Second-order bounds on the C3–C4 π bond order in dibenzothiophene

Dibenzothiophene, C₁₂H₈S, has the SMILES c1ccc2c(c1)sc1ccccc12, whose order numbers its heavy atoms. It is held planar, with these (y, z) in Å and their images under y → −y: C1 (−3.49, 0.26), C2 (−2.99, −1.05), C3 (−1.61, −1.28), C4 (−0.73, −0.19), C5 (−1.24, 1.13), C6 (−2.62, 1.35), S7 (0, 2.32). Hydrogens lie on the outer bisectors, with C–H = 1.09 Å. Ĥ is the Coulomb Hamiltonian of 14 π electrons (82 more are frozen) in 10 orbitals: π₁² π₂² π₃² π₄² π₅² π₆² π₇² of Hartree–Fock (RHF) in 6-31G, and the lowest 3 of the 6 virtual π combinations closest to the STO-3G space. Its rounded integrals define a finite-basis problem, not the continuum one. Energies are in Eh, with totals counted from E(RHF) = −856.404 Eh. The Fock levels are π₁ −0.567 (15% each on C5 and C8), π₂ −0.499 (11% each on C6 and C9), π₃ −0.438 (40% on S7), π₄ −0.387 (16% each on C13 and C4), π₅ −0.352, π₆ −0.299 (17% each on C1 and C10), π₇ −0.292 (34% on S7), π₈ 0.168 (16% each on C1 and C10), π₉ 0.213 (14% each on C11 and C2) and π₁₀ 0.231 (14% each on C5 and C8). Percentages are uncertified weights of orbitals on atoms and, below, of vectors in excitations i → a of the RHF determinant (only the largest are listed).

ψ is the lowest of 2510 ¹A₁ states (in C₂v), and A is the C3–C4 π bond order, ½(u†v + v†u) summed over spin, for their atomic p_x orbitals u and v, averaged over its C₂v images. Operators are projected on these states. Atomic orbitals are the valence STO-3G functions, projected on all valence π orbitals, inactive ones included, and Löwdin-orthogonalized. Enclose ⟨A⟩ in ψ with a width quadratic in the error of the trial states φ: configuration interaction truncated by excitation rank. A sharp floor under the second level may be used. Bounds are rounded outwards. Widths are taken from the printed bounds; other table entries, intermediate steps and diagnostics use unrounded values.

As exceptions, shares of the width and ratios quoted in the text come from the printed numbers. The bound s on the sine of φ's angle to ψ is rounded up.

The one-electron matrix of A has the rounded eigenvalues −0.198, −0.037, 0 (×6), 0.221, 0.249. Filling the unrounded ones from either end with 7 pairs gives A₋ = −0.47 ≤ A ≤ A₊ = 0.94. The second ¹A₁ level (59% π₇ → π₈), rounded down, is β = 0.216. A verified Cholesky factorization of Ĥ − β plus a rank-one term proves that only ψ lies below it (this step needs the whole matrix, and is not timed below). Let E and a be the means in φ, r = (Ĥ − E)φ, σ = ‖r‖ and f = (A − a)φ. By Temple and Eckart, the sine of φ's angle to ψ is at most s = σ/√(σ² + (β − E)²).

For x ⊥ φ, subtracting [Ĥ, |x⟩⟨φ| − |φ⟩⟨x|] from A leaves ⟨A⟩ unchanged since ψ is an eigenstate (the hypervirial theorem). In φ, the mean becomes a′ = a − 2⟨r, x⟩ and the spread ρ = ‖f − Kx‖, where K is Ĥ − E projected off φ. Splitting ψ along and across φ then puts ⟨A⟩ between a′ ∓ 2sρ + s²(A∓ − a′ ∓ 2σ‖x‖), and solving Kx ≈ f removes the term linear in s.

CISDTQ has E = −0.0511 and σ = 0.008928, so s = 0.008928/√(0.008928² + 0.2671²) ≈ 0.0335. It has a = 0.61052, ‖f‖ = 0.2326 and ⟨r, f⟩ = −8.70×10⁻⁷. On f, K has mean 0.41698 and root mean square 0.46385, so the best multiple is x = (0.41698/0.46385²) f = 1.94 f, with ρ = 0.2326×√(1 − (0.41698/0.46385)²) ≈ 0.102. With x minimizing ρ among m vectors f, Kf, …:
m | ms | ρ | ‖x‖ | a′ | 2sρ | lower | upper
0 | – | 0.233 | 0 | 0.61052 | 0.0155 | 0.593 | 0.627
1 | 17 | 0.102 | 0.451 | 0.61052 | 0.00681 | 0.602 | 0.618
2 | 28 | 0.0454 | 0.616 | 0.61042 | 0.00303 | 0.6061 | 0.6139
4 | 43 | 0.0155 | 0.678 | 0.61050 | 0.00104 | 0.6082 | 0.6120
8 | 62 | 0.00125 | 0.693 | 0.61049 | 8.34×10⁻⁵ | 0.6091 | 0.6110
16 | 89 | 6.14×10⁻⁶ | 0.693 | 0.61049 | 4.10×10⁻⁷ | 0.6092 | 0.6109

At m = 8 the bounds are 0.61049 − 8.34×10⁻⁵ − 0.00112×(1.080 + 0.012) and 0.61049 + 8.34×10⁻⁵ + 0.00112×(0.330 + 0.012). The two terms in ρ are then 8.8% of the width, against 91% at m = 0. The last x is 34% π₇ → π₈, 24% π₆ → π₉ and 14% π₄ → π₁₀, and its largest contributions to a′ − a are 3.4×10⁻⁶ (π₄ π₅² π₇² → π₈ π₉² π₁₀²), −2.0×10⁻⁶ (π₃² π₅² π₇ → π₈ π₉² π₁₀²) and −1.9×10⁻⁶ (π₅² π₆² π₇² → π₈² π₉² π₁₀²).

Diagonalization gives 0.61048, from which these errors are counted. Each row uses the first m within 15% of its best width (before clipping to A's range), and the last column divides its width by 0.00819, the distance from RHF's 0.61867 to the uncertified true 0.61048 (A₋ or A₊ marks a bound no better than that):
φ | dimension | σ | s | error of a | of the last a′ | width at m = 0 | m used | lower | upper | relative width
RHF | 1 | 0.205 | 0.689 | 0.0082 | 0.0066 | 1.1 | 2 | −0.2 | A₊ | 140
CISD | 133 | 0.0600 | 0.222 | 0.0013 | 0.00038 | 0.28 | 8 | 0.553 | 0.632 | 9.6
CISDT | 600 | 0.0516 | 0.191 | 0.00073 | 0.00025 | 0.24 | 8 | 0.568 | 0.626 | 7.1
CISDTQ | 1518 | 0.00893 | 0.0335 | 3.3×10⁻⁵ | 5.4×10⁻⁶ | 0.034 | 8 | 0.6091 | 0.6110 | 0.23
CISDTQ5 | 2256 | 0.00533 | 0.0200 | 9.0×10⁻⁶ | 1.9×10⁻⁶ | 0.020 | 16 | 0.61005 | 0.61063 | 0.071

From CISD to CISDTQ5, s falls 11-fold, the plain width 14-fold and the corrected one 140-fold. The RHF value, 0.6186697, is first excluded by CISDTQ, and CISDTQ5 proves that correlation in this space lowers ⟨A⟩ by 0.00803 to 0.00862. Of the uncertified shift, −0.00819, changes of occupation (chiefly π₅ −0.037, π₇ −0.033, π₈ +0.040, π₉ +0.048 and π₁₀ +0.044) supply −0.00653. The other −0.00166 is off-diagonal, A_pq times the density matrix, with its largest terms from π₂–π₆ (2×0.0754×(−0.00263) ≈ −0.00040), π₁–π₄ (2×0.0808×(−0.00239) ≈ −0.00039) and π₃–π₇ (2×0.0118×0.0154 ≈ 0.00036).